Choosing N-representability conditions beyond P, Q and G: 8 electrons in 7 orbitals of the anion [C-]#CCO

The anion C₃H₃O⁻ (SMILES [C-]#CCO, with its heavy atoms numbered from the left). Its heavy atoms lie in the xy plane. Bond lengths in Å: C1–C2 1.23; C2–C3 1.47. We keep 8 electrons in 7 localized RHF/cc-pVDZ orbitals, and freeze the other 22. Filled in the mean field: 1 = σ(C2–C3), 2 = sp(C1), 3 = π(C1–C2), 4 = πz(C1–C2). Empty: 5 = π*(C1–C2), 6 = πz*(C1–C2), 7 = σ*(C2–C3).

H = Σ h_pq E_pq + ½ Σ (pq|rs)(E_pq E_rs − δ_qr E_ps), where E_pq = a_p†a_q + b_p†b_q, and a and b annihilate up and down electrons. Our bounds are for this finite model, defined by these rounded integrals, with h_pq = h_qp, (pq|rs) = (qp|rs) = (rs|pq) and all others zero. Repulsion integrals under 4 were replaced by their mean field. All energies are in millihartree.
h11 = −3244, h22 = −2639, h33 = −2861, h44 = −2865, h55 = −2631, h66 = −2631, h77 = −2220, h12 = 38, h13 = 23, h17 = −364, h27 = −17, h35 = 79, h46 = 89, h57 = 11
(11|11) = 720, (11|22) = 218, (11|33) = 390, (11|44) = 380, (11|55) = 369, (11|66) = 379, (11|77) = 665, (22|22) = 611, (22|33) = 355, (22|44) = 368, (22|55) = 460, (22|66) = 451, (22|77) = 223, (33|33) = 455, (33|44) = 420, (33|55) = 459, (33|66) = 429, (33|77) = 391, (44|44) = 463, (44|55) = 434, (44|66) = 469, (44|77) = 382, (55|55) = 522, (55|66) = 479, (55|77) = 373, (66|66) = 520, (66|77) = 384, (77|77) = 667
(13|13) = 26, (14|14) = 23, (15|15) = 24, (16|16) = 24, (17|17) = 153, (23|23) = 21, (24|24) = 24, (25|25) = 60, (26|26) = 57, (34|34) = 19, (35|35) = 120, (36|36) = 12, (37|37) = 17, (45|45) = 13, (46|46) = 125, (47|47) = 15, (56|56) = 21, (57|57) = 21, (67|67) = 23
(11|12) = 5, (11|13) = −7, (11|17) = 8, (11|27) = −17, (11|35) = −120, (11|46) = −121, (22|17) = 36, (22|27) = 26, (22|35) = 115, (22|46) = 117, (33|12) = −5, (33|17) = 78, (33|27) = 4, (33|35) = −28, (33|46) = −25, (44|12) = −5, (44|17) = 80, (44|27) = 5, (44|35) = −16, (44|46) = −21, (55|12) = −5, (55|17) = 83, (55|27) = 11, (55|35) = 27, (55|46) = 22, (66|12) = −5, (66|17) = 85, (66|27) = 10, (66|35) = 14, (66|46) = 17, (77|12) = 5, (77|13) = −5, (77|17) = 4, (77|27) = −15, (77|35) = −117, (77|46) = −118
(12|17) = −7, (13|15) = −24, (13|25) = 5, (13|37) = 16, (13|57) = −20, (14|16) = −23, (14|26) = 5, (14|47) = 16, (14|67) = −20, (15|25) = −9, (15|37) = −17, (15|57) = 21, (16|26) = −9, (16|47) = −17, (16|67) = 22, (17|27) = 5, (17|35) = −35, (17|46) = −36, (23|25) = 32, (24|26) = 34, (25|37) = 4, (25|57) = −5, (26|47) = 4, (26|67) = −5, (27|35) = 11, (27|46) = 11, (34|56) = 16, (35|46) = 98, (36|45) = 12, (37|57) = −17, (47|67) = −17

How cheaply can we bound the energy E of the lowest singlet to within 1.5? The variational 2-RDM (two-electron reduced density matrix) lower bound, or bootstrap, is a semidefinite program. Its unknowns are the one- and two-body moments (expectation values), and it minimizes ⟨H⟩ under conditions that the true state meets. The moments that it finds, the minimizer, need not be those of any state. They can be taken real, and averaged over spin rotations and the changes of orbitals' signs that leave H unchanged. We start with the sum rules ⟨N⟩ = 8, ⟨E_pq N⟩ = 8⟨E_pq⟩ and ⟨S²⟩ = 0, and with ⟨O†O⟩ ≥ 0 for every O that removes two electrons (the P condition), adds two (Q) or moves one (G). At each step we try further conditions, going on to larger ones, up to a limit, if none gains much. We shortlist them by their results, and from that list keep the cheapest that meets the target, or else the cheapest that gains at least two thirds as much as the best.

For orbital 1, say, α1 = a1†a1, β1 = b1†b1, α1′ = 1 − α1, n1 = E11, m1 = 2 − n1, S1 is its spin, and z1, s1 and d1 project on zero, single and double occupation. A configuration lists the number of electrons in each orbital. The upper bound comes from a truncated configuration-interaction (CI) trial state, here multireference CISD (up to two electrons moved from 2222000 or 2211110), at −12746.85. Its main configurations, with their weights rounded down, are 2222000 94.2%, 2211110 1.8%, 2220020 1.2%, 2202200 1.1%, 0222002 0.49%, 2022200 0.28%. We build several such states with the help of full CI, which is affordable here, and pick one with a small error. Full CI also guides the search, by showing how much is left to gain. Numbers are computed in floating point unless they are called proved. Proved bounds are rounded outwards. Unproved energies and gains can be off by 1 in their last digit, as we round them so that they add up. Working uses the printed numbers, an expectation value given without working uses the unrounded moments, and a 0 may be a small number rounded.

Step 1. P, Q and G give −12754.68, which leaves a gap of 7.83. We show a few of the moments, rounded, in units of 10⁻⁴. We mostly pick ones that differ a lot from the trial state's, or that a test below depends on.
moment | meaning | trial state | minimizer
z1 | σ(C2–C3) empty | 52 | 80
m1m2 | holes in σ(C2–C3) times holes in sp(C1) | 2 | 94
m1n7 | holes in σ(C2–C3) times electrons in σ*(C2–C3) | 228 | 324
m2n6 | holes in sp(C1) times electrons in πz*(C1–C2) | 104 | 283
n5n6 | electrons in π*(C1–C2) times electrons in πz*(C1–C2) | 226 | 435
E41E76 | electrons from σ(C2–C3) to πz(C1–C2) and from πz*(C1–C2) to σ*(C2–C3) | 167 | 221
E53E64 | electrons from π(C1–C2) to π*(C1–C2) and from πz(C1–C2) to πz*(C1–C2) | −2626 | −2851
Against the trial state, the minimizer changes the terms of H that move no electrons by +11.3. Among the others, it saves most on moving two electrons from π(C1–C2) and πz(C1–C2) to π*(C1–C2) and πz*(C1–C2) (−4.9), then a pair from σ(C2–C3) to σ*(C2–C3) (−4.1), then a pair from πz(C1–C2) to πz*(C1–C2) (−2.3).
With K = n5 + n6 + n7 electrons excited, ⟨K(K − 1)⟩/⟨K⟩ would be 1 for double excitations alone. It is 1.07 in the trial state and 1.69 in the minimizer, whose excitations come in larger bunches.

Erdahl's T1 condition is ⟨O†O + OO†⟩ ≥ 0 for any sum O of products of three annihilators. The three-body terms cancel. T2 is like T1, but for products of a creator followed by two annihilators. The negative eigenvalues of the whole T1 matrix, over spin orbitals, add up to −1152 in those units, with most weight on products of the orbitals 256 (12%), 137 (8%), 167 (7%) and 157 (6%). Those of T2 add up to −7086, led by 4†25 (3%), 3†26 (3%), 3†25 (2%) and 2†17 (2%).

To find the numbered tests, we scan thousands of simple inequalities at the minimizer, and pick a few that it breaks, favouring short ones with a large estimated gain. For contrast, we sometimes add one that it meets.

(1) An orbital that is empty or doubly occupied acts as a spin ½ (Anderson's pseudospin), which adding a pair flips. W = ¼[(n2 − 1)(n4 − 1) + (E24² + E42²)] is a product of the pseudospins of sp(C1) and πz(C1–C2). It is ¼ or −¾ if neither is singly occupied, and otherwise 0. So W ≤ ¼(1 − s4).
⟨¼(1 − s4) − W⟩ = ⟨¼ m2 + ½ z4 − ¼ m2m4 − ½ E42²⟩ = ¼(171) + ½(154) − ¼(113) − ½(144) = 19.5, so it holds. The trial state gives 35.

(2) An odd number of electrons in σ(C2–C3), sp(C1) and σ*(C2–C3) leaves a net spin. With Y = m1 − m2 − n7 + 1 and T = S1 + S2 + S7, Y + 2Tz is odd, so its square is at least 1, and averaging over rotations gives 3Y² + 4T² ≥ 3.
⟨Y²⟩ = ⟨1 + 3 m1 − m2 − n7 + 2 z1 + 2 z2 + 2 d7 − 2 m1m2 − 2 m1n7 + 2 m2n7⟩ = 10000 + 3(165) − 171 − 169 + 2(80) + 2(81) + 2(81) − 2(94) − 2(324) + 2(69) = 9941
⟨T²⟩ = ⟨¾ s1 + ¾ s2 + ¾ s7 + 2 S1·S2 + 2 S1·S7 + 2 S2·S7⟩ = ¾(6) + ¾(9) + ¾(7) + 2(−3) + 2(−2) + 2(−3) = 0.5
⟨3Y² + 4T² − 3⟩ = 3(9941) + 4(0.5) − 30000 = −175, which is impossible. The trial state gives 178. Mixing in 175/353 ≈ 50% of the trial state would repair it, so alone it can close at most that much of the gap.

(3) This tests the amplitude for moving two electrons from σ(C2–C3) and πz*(C1–C2) to πz(C1–C2) and σ*(C2–C3) with the T2 operators u = b1†a1a7, v = b3†a1a5 and w = b4†a1a6, writing (u,v) for ⟨u†v + vu†⟩.
(u,u) = ⟨α1β1′α7 + α1′β1α7′⟩ = ⟨½ m1 − z1 + ⅔ S1·S7⟩ = ½(165) − 80 + ⅔(−2) ≈ 1.2
(v,v) = ⟨α1β3′α5 + α1′β3α5′⟩ = ⟨½ m1 − ¼ m1m3 − ¼ m1n5 + ¼ m3n5 + ⅓ S1·S3 + ⅓ S1·S5 + ⅓ S3·S5⟩ = ½(165) − ¼(72) − ¼(117) + ¼(848) + ⅓(−2) + ⅓(3) + ⅓(−134) ≈ 203
(w,w) = ⟨α1β4′α6 + α1′β4α6′⟩ = ⟨½ m1 − ¼ m1m4 − ¼ m1n6 + ¼ m4n6 + ⅓ S1·S4 + ⅓ S1·S6 + ⅓ S4·S6⟩ = ½(165) − ¼(75) − ¼(124) + ¼(909) + ⅓(−5) + ⅓(4) + ⅓(−131) = 216
(u,v) = ⟨−a7†b3†b1a5⟩ = ⟨−⅓ E31E75 − ⅙ E71E35⟩ = −⅓(205) − ⅙(−139) ≈ −45
(u,w) = ⟨−a7†b4†b1a6⟩ = ⟨−⅓ E41E76 − ⅙ E71E46⟩ = −⅓(221) − ⅙(−144) ≈ −50
(v,w) = ⟨−a6†b3†b4a5⟩ = ⟨−⅓ E34E65 − ⅙ E64E35⟩ = −⅓(−556) − ⅙(688) ≈ 71
For O = 7u + v + w, (O,O) = 49(1.2) + 203 + 216 + 14(−45) + 14(−50) + 2(71) ≈ −710, which is impossible. The trial state gives 127.

T2′ extends T2 by letting each of its two squares add its own single annihilators, on any of the same orbitals, to O. Three sets in braces give the orbitals for each of O's three factors. Doublet or quartet limits O to that spin. We can ask that a few orbitals have a positive reduced density matrix, with only the electron numbers and spins that the other orbitals can complete. Its higher moments are new unknowns, shared with any other condition on those orbitals.
A condition's cost is its number of Lagrange multipliers: one for an equation or inequality, and r(r + 1)/2 for each spin block with r rows, which makes 3724 for P, Q and G. Its least eigenvalue is that of its matrix at the current minimizer, in the moments' units, with a row for each distinct product of operators. Its gain is the rise in the bound when we add it and solve again. A density matrix has a row for each allowed state. Higher moments are chosen to make the least eigenvalue as large as possible, even where kept conditions share them.
To search for good orbitals for a type of condition, we estimate the gains of many choices, solve with up to three of the most promising, and list the best. Other candidates may just take the orbitals of a numbered test. In all we solve with 15 conditions, and list 8.
condition | cost | least eigenvalue | gain
(2) alone | 1 | – | 0.07
(3) with any coefficients | 6 | −14 | 0.59
quartet T2 on {3,4,5,6}†{4,6}{5,6} | 78 | −11 | 0.15
density matrix of {1,2,7} | 105 | −2.0 | 0.66
density matrices of {1,2,7} and {2,4,5} | 210 | −2.1 | 0.87
T2 on {1,3,4}†{1}{5,6,7} | 216 | −14 | 0.59
T2′ on {6,7}†{7}{1,2,4} | 274 | −11 | 0.20
T1 on {1,3}{5,7}{1,2,3,7} | 289 | −20 | 0.62
We keep (3) with any coefficients, and the gap falls to 7.24.

Step 2.
moment | meaning | trial state | minimizer
d7 | σ*(C2–C3) doubly occupied | 52 | 82
m2n6 | holes in sp(C1) times electrons in πz*(C1–C2) | 104 | 280
n5n6 | electrons in π*(C1–C2) times electrons in πz*(C1–C2) | 226 | 436
E63E54 | electrons from π(C1–C2) to πz*(C1–C2) and from πz(C1–C2) to π*(C1–C2) | 660 | 389
E71E27 | electrons from σ(C2–C3) to σ*(C2–C3) and from σ*(C2–C3) to sp(C1) | −4 | 8
⟨K(K − 1)⟩/⟨K⟩ is 1.67, against 1.07 in the trial state.

The negative eigenvalues of T1 add up to −1180, led by 256 (12%), 137 (8%), 147 (6%) and 157 (5%). Those of T2 add up to −7104, led by 4†25 (4%), 3†26 (3%), 3†25 (3%) and 2†34 (2%).

(4) This tests the amplitude for moving two electrons from σ(C2–C3) and πz*(C1–C2) to πz(C1–C2) and σ*(C2–C3) with the T2 operators u = b7†b1a7, v = b7†b2a7 and w = b6†b4a7.
(u,u) = ⟨β1α7β7′ + β1′α7′β7⟩ = ⟨½ n7 − d7 − ⅔ S1·S7⟩ = ½(169) − 82 − ⅔(−1) ≈ 3.2
(v,v) = ⟨β2α7β7′ + β2′α7′β7⟩ = ⟨½ n7 − d7 − ⅔ S2·S7⟩ = ½(169) − 82 − ⅔(−3) = 4.5
(w,w) = ⟨β4β6′α7 + β4′β6α7′⟩ = ⟨½ n7 + ¼ m4n6 − ¼ m4n7 − ¼ n6n7 − ⅓ S4·S6 − ⅓ S4·S7 + ⅓ S6·S7⟩ = ½(169) + ¼(916) − ¼(80) − ¼(117) − ⅓(−124) − ⅓(1) + ⅓(−2) ≈ 305
(u,v) = ⟨b2†b1α7 − b2†b1β7⟩ = ⟨⅙ E21n7 + ⅓ E71E27⟩ = ⅙(−15) + ⅓(8) ≈ 0.2
(u,w) = ⟨−b4†b7†b6b1⟩ = ⟨−⅙ E41E76 + ⅙ E71E46⟩ = −⅙(207) + ⅙(−147) = −59
(v,w) = ⟨−b4†b7†b6b2⟩ = ⟨−⅙ E42E76 + ⅙ E72E46⟩ = −⅙(−90) + ⅙(120) = 35
For O = 4u − 2v + w, (O,O) = 16(3.2) + 4(4.5) + 305 − 16(0.2) + 8(−59) − 4(35) = −241, which is impossible. The trial state gives 182. So alone it can close at most 241/423 ≈ 57% of the gap.

Braces limit O to some orbitals.
We solve with 34 conditions, and list 12. From a long list like this one we also drop some at random, but never the best of all.
condition | cost | least eigenvalue | gain
(4) alone | 1 | – | 0.19
(4) with any coefficients | 6 | −11 | 0.19
density matrix of {2,7} | 15 | −0.42 | 0.01
quartet T2 on {4,6}†{3,5,6}{4,5,6} | 78 | −19 | 0.15
density matrix of {1,2,7} | 105 | −1.4 | 0.69
T2′ on {4,6}†{2}{3,5} | 181 | −15 | 0.05
density matrices of {1,2,7} and {2,4,5} | 210 | −2.3 | 0.88
T1 on {7}{1,2,3,4}{1,2,3,4,7} | 231 | −21 | 0.80
T2′ on {1,2,7} | 606 | −14 | 0.42
T1 on {1,2,3,5,7} | 875 | −29 | 1.24
T2 on {3,4,5,6}†{5,6}{3,4,6} | 1200 | −39 | 0.53
T1 on {1,3,7}{1,2,4,7}{1,3,4,5} | 1675 | −27 | 1.32
We keep the density matrices of {1,2,7} and {2,4,5}, and the gap falls to 6.36.

Step 3.
moment | meaning | trial state | minimizer
z2 | sp(C1) empty | 54 | 74
m2m3 | holes in sp(C1) times holes in π(C1–C2) | 4 | 161
m2n6 | holes in sp(C1) times electrons in πz*(C1–C2) | 104 | 255
S2·S6 | spin correlation of sp(C1) and πz*(C1–C2) | 0 | 15
E53E64 | electrons from π(C1–C2) to π*(C1–C2) and from πz(C1–C2) to πz*(C1–C2) | −2626 | −2835
⟨K(K − 1)⟩/⟨K⟩ is 1.61, against 1.07 in the trial state.

The negative eigenvalues of T1 add up to −1081, led by 137 (12%), 256 (9%), 167 (6%) and 355 (5%). Those of T2 add up to −6465, led by 3†26 (4%), 3†25 (3%), 2†35 (2%) and 6†46 (2%).

(5) The spin of πz*(C1–C2) can couple to sp(C1) only while that holds one electron, and S2·S6 is −¾ in a singlet and ¼ in a triplet. So S2·S6 ≤ ¼ s2.
⟨¼ s2 − S2·S6⟩ = ¼(26) − 15 = −8.5, which is impossible. The trial state gives 1.1.

We solve with 11 conditions, and list 8.
condition | cost | least eigenvalue | gain
density matrix of {2,6} | 15 | −4.2 | 0.02
(5) for every choice of orbitals | 42 | – | 0.02
density matrix of {2,3,5} | 105 | −2.3 | 0.22
T2′ on {2,5}†{2,3}{1,3,5} | 520 | −17 | 0.12
T1 on {1,3,7}{1,2,4,7}{1,3,4,5} | 1675 | −27 | 0.86
density matrices of {1,3,5,7} and {3,4,5,6} | 1804 | −1.2 | 1.81
quartet T2 on {1,2,3,4,5,6}†{2,4,5,6}{3,4,5,6} | 1830 | −46 | 0.97
T1 on {1,3,4}{1,3,5,7}{2,3,4,5,7} | 1901 | −26 | 0.82
We keep the density matrices of {1,3,5,7} and {3,4,5,6}, and the gap falls to 4.55.

Step 4.
moment | meaning | trial state | minimizer
m1n7 | holes in σ(C2–C3) times electrons in σ*(C2–C3) | 228 | 272
m4n7 | holes in πz(C1–C2) times electrons in σ*(C2–C3) | 20 | 126
n6n7 | electrons in πz*(C1–C2) times electrons in σ*(C2–C3) | 18 | 146
E71² | a pair from σ(C2–C3) to σ*(C2–C3) | −1392 | −1508
E53E64 | electrons from π(C1–C2) to π*(C1–C2) and from πz(C1–C2) to πz*(C1–C2) | −2626 | −2731
Against the trial state, the minimizer changes the terms of H that move no electrons by +8.4. Among the others, it saves most on moving two electrons from π(C1–C2) and πz(C1–C2) to π*(C1–C2) and πz*(C1–C2) (−2.2), then a pair from σ(C2–C3) to σ*(C2–C3) (−1.8), then a pair from πz(C1–C2) to πz*(C1–C2) (−1.7).
⟨K(K − 1)⟩/⟨K⟩ is 1.35, against 1.07 in the trial state.

The negative eigenvalues of T1 add up to −573, led by 256 (18%), 147 (15%), 137 (8%) and 167 (4%). Those of T2 add up to −2927, led by 6†17 (4%), 4†25 (3%), 3†26 (3%) and 6†47 (3%).

(6) This tests the amplitude for moving two electrons from πz(C1–C2) and πz*(C1–C2) to σ(C2–C3) and σ*(C2–C3) with the T2 operators u = b6†a1a7, v = b1†a1a4, w = b4†a1a7 and x = b7†a4a7.
(u,u) = ⟨α1β6′α7 + α1′β6α7′⟩ = ⟨½ n7 + ¼ m1n6 − ¼ m1n7 − ¼ n6n7 + ⅓ S1·S6 + ⅓ S1·S7 + ⅓ S6·S7⟩ = 1
(v,v) = ⟨α1β1′α4 + α1′β1α4′⟩ = ⟨½ m1 − z1 + ⅔ S1·S4⟩ = 15
(w,w) = ⟨α1β4′α7 + α1′β4α7′⟩ = ⟨½ m1 − ¼ m1m4 − ¼ m1n7 + ¼ m4n7 + ⅓ S1·S4 + ⅓ S1·S7 + ⅓ S4·S7⟩ = 19
(x,x) = ⟨α4α7β7′ + α4′α7′β7⟩ = ⟨½ n7 − d7 + ⅔ S4·S7⟩ = 21
(u,v) = ⟨−a7†b1†b6a4⟩ = ⟨−⅙ E14E76 − ⅓ E74E16⟩ = −13
(u,w) = ⟨b6†b4α1′ − b6†b4α7⟩ = ⟨⅓ E64m1 − ⅓ E64n7 − ⅙ E61E14 − ⅙ E74E67⟩ = −7
(u,x) = ⟨−a1†b7†b6a4⟩ = ⟨−⅓ E14E76 − ⅙ E74E16⟩ = −16
(v,w) = ⟨−a7†b1†b4a4⟩ = ⟨−½ E14E74⟩ = −1
(v,x) = ⟨a1†b7†b1a7⟩ = ⟨−⅔ S1·S7⟩ = 3
(w,x) = ⟨−a1†b7†b4a4⟩ = ⟨−½ E14E74⟩ = −1
For O = 3u + v + w + x, (O,O) = 9(1) + 15 + 19 + 21 + 6(−13) + 6(−7) + 6(−16) + 2(−1) + 2(3) + 2(−1) = −150, which is impossible. The trial state gives 62. So alone it can close at most 150/212 ≈ 71% of the gap.

We solve with 24 conditions, and list 11.
condition | cost | least eigenvalue | gain
(6) alone | 1 | – | 0.06
(6) with any coefficients | 10 | −13 | 0.07
density matrix of {2,4,6} | 105 | −1.1 | 0.07
T2′ on {1,2,7}†{2}{4,6} | 274 | −15 | 0.11
density matrices of {1,2,6}, {1,6,7}, {2,4,6} and {2,6,7} | 420 | −1.1 | 0.19
T1 on {1,7}{2,6,7}{1,2,4,6} | 480 | −22 | 0.54
quartet T2 on {1,2,4,5,6,7}†{1,4,6,7}{2,4,6,7} | 1830 | −25 | 0.81
T1 on {1,2,3,4,6,7} | 2695 | −25 | 0.80
T2′ on {1,4,6,7} | 2928 | −32 | 0.69
quartet T2 on {1,2,3,4,5,7}†{1,4,5,6,7}{2,4,5,6,7} | 4095 | −17 | 1.00
T2′ on {1,2,4,6,7}†{1,4,6,7}{1,4,6,7} | 4560 | −37 | 0.89
We keep quartet T2 on {1,2,4,5,6,7}†{1,4,6,7}{2,4,6,7}, and the gap falls to 3.74.

Step 5.
moment | meaning | trial state | minimizer
d6 | πz*(C1–C2) doubly occupied | 159 | 182
n5 | electrons in π*(C1–C2) | 511 | 567
n6 | electrons in πz*(C1–C2) | 524 | 580
S5·S6 | spin correlation of π*(C1–C2) and πz*(C1–C2) | −50 | −68
E64² | a pair from πz(C1–C2) to πz*(C1–C2) | −2217 | −2351

The negative eigenvalues of T1 add up to −228, led by 256 (21%), 137 (9%), 147 (7%) and 355 (6%). Those of T2 add up to −1336, led by 4†25 (4%), 3†26 (3%), 2†25 (3%) and 5†17 (3%).

(7) This tests the amplitude for moving two electrons from σ(C2–C3) and πz*(C1–C2) to πz(C1–C2) and σ*(C2–C3) with the T2 operators u = b6†a4a6, v = b5†a4a5, w = b7†a1a6 and x = b6†a2a7.
(u,u) = ⟨α4α6β6′ + α4′α6′β6⟩ = ⟨½ n6 − d6 + ⅔ S4·S6⟩ = 18
(v,v) = ⟨α4α5β5′ + α4′α5′β5⟩ = ⟨½ n5 − d5 + ⅔ S4·S5⟩ = 143
(w,w) = ⟨α1α6β7′ + α1′α6′β7⟩ = ⟨½ n6 − ¼ m1n6 + ¼ m1n7 − ¼ n6n7 + ⅓ S1·S6 + ⅓ S1·S7 + ⅓ S6·S7⟩ = 323
(x,x) = ⟨α2β6′α7 + α2′β6α7′⟩ = ⟨½ n7 + ¼ m2n6 − ¼ m2n7 − ¼ n6n7 + ⅓ S2·S6 + ⅓ S2·S7 + ⅓ S6·S7⟩ = 89
(u,v) = ⟨−a5†b6†b5a6⟩ = ⟨⅔ S5·S6⟩ = −45
(u,w) = ⟨−a4†b7†b6a1⟩ = ⟨−⅓ E41E76 − ⅙ E71E46⟩ = −43
(u,x) = ⟨a2†a7†a6a4⟩ = ⟨⅙ E24E76 − ⅙ E74E26⟩ = −7
(v,w) = 0
(v,x) = 0
(w,x) = 0
For O = 16u + 5v + 2w + x, (O,O) = 256(18) + 25(143) + 4(323) + 89 + 160(−45) + 64(−43) + 32(−7) + 20(0) + 10(0) + 4(0) = −612, which is impossible. The trial state gives 770. So alone it can close at most 612/1382 ≈ 44% of the gap.

We solve with 14 conditions, and list 11.
condition | cost | least eigenvalue | gain
(7) alone | 1 | – | 0.05
(7) with any coefficients | 10 | −2.2 | 0.05
density matrices of {1,2,3}, {1,2,4}, {1,2,5} and {2,3,5} | 420 | −0.42 | 0.06
T1 on {1,2,4,6,7} | 875 | −5.5 | 0.15
quartet T2 on {1,2,3,5,6,7} | 4095 | −8.9 | 0.24
quartet T2 on {1,2,3,4,5,7}†{1,4,5,6,7}{2,4,5,6,7} | 4095 | −6.8 | 0.35
T2′ on {2,3,5}†{1,2,3,5,7}{1,2,3,5,7} | 4120 | −14 | 0.16
all of T1 | 6958 | −11 | 0.84
quartet T2 on {1,3,4,5,6,7}†{1,3,4,5,6,7}{2,3,4,5,6,7} | 8001 | −7.7 | 0.76
T2′ on {1,2,4,6,7} | 10455 | −13 | 0.45
T2′ on {1,2,3,4,5,6,7}†{2,5,6,7}{3,4,5,6} | 26341 | −29 | 1.33
We keep T2′ on {1,2,3,4,5,6,7}†{2,5,6,7}{3,4,5,6}, and the gap falls to 2.41.

Step 6.
moment | meaning | trial state | minimizer
m3 | holes in π(C1–C2) | 449 | 482
n5 | electrons in π*(C1–C2) | 511 | 556
n6n7 | electrons in πz*(C1–C2) times electrons in σ*(C2–C3) | 18 | 54
E53² | a pair from π(C1–C2) to π*(C1–C2) | −2105 | −2201
E71² | a pair from σ(C2–C3) to σ*(C2–C3) | −1392 | −1465

The negative eigenvalues of T1 add up to −65, led by 466 (15%), 355 (12%), 177 (10%) and 167 (9%). Those of T2 add up to −273, led by 4†17 (9%), 1†17 (6%), 6†17 (5%) and 7†17 (4%).

We solve with 5 conditions, and list 4.
condition | cost | least eigenvalue | gain
density matrices of {1,2,3}, {1,2,4}, {1,2,5} and {1,2,6} | 420 | 0.05 | 0.00
all of T1 | 6958 | −8.5 | 0.33
T2′ on {1,3,4,6,7}†{1,4,7}{1,2,4,6,7} | 7938 | −6.5 | 0.19
all of T2 | 69874 | −9.4 | 1.13
We keep all of T2, and the gap falls to 1.28.

These six additions cost 100065, and meet the target. Leaving out each addition in turn would lose 0.00, 0.00, 0.02, 0.00, 0.00 and 1.13. So T2′ on {1,2,3,4,5,6,7}†{2,5,6,7}{3,4,5,6}, the costliest that the target can spare, could now be dropped, which would save 26341 and leave a gap of 1.28. For comparison, P, Q and G would leave 3.33 with all of T1 at a cost of 6958, or 1.30 with all of T2′ at a cost of 74781.

For the conditions that we kept, the Lagrange multipliers write H as a constant plus terms with nonnegative expectation values (a sum-of-squares certificate, too long to print). Rounding them and the trial state, checking in exact arithmetic and rounding the result outwards proves −12748.13 ≤ E ≤ −12746.84.
Evaluating the certificate in the trial state shows where the remaining gap is, rounded so as to add up: 0.06 in P, 0.09 in Q, 0.24 in G, 0.06 in the density matrices of {1,3,5,7} and {3,4,5,6} and 0.83 in all of T2. The other conditions have under 0.01 each. Full CI gives −12747.67, so 0.82 of the gap is the trial state's own error.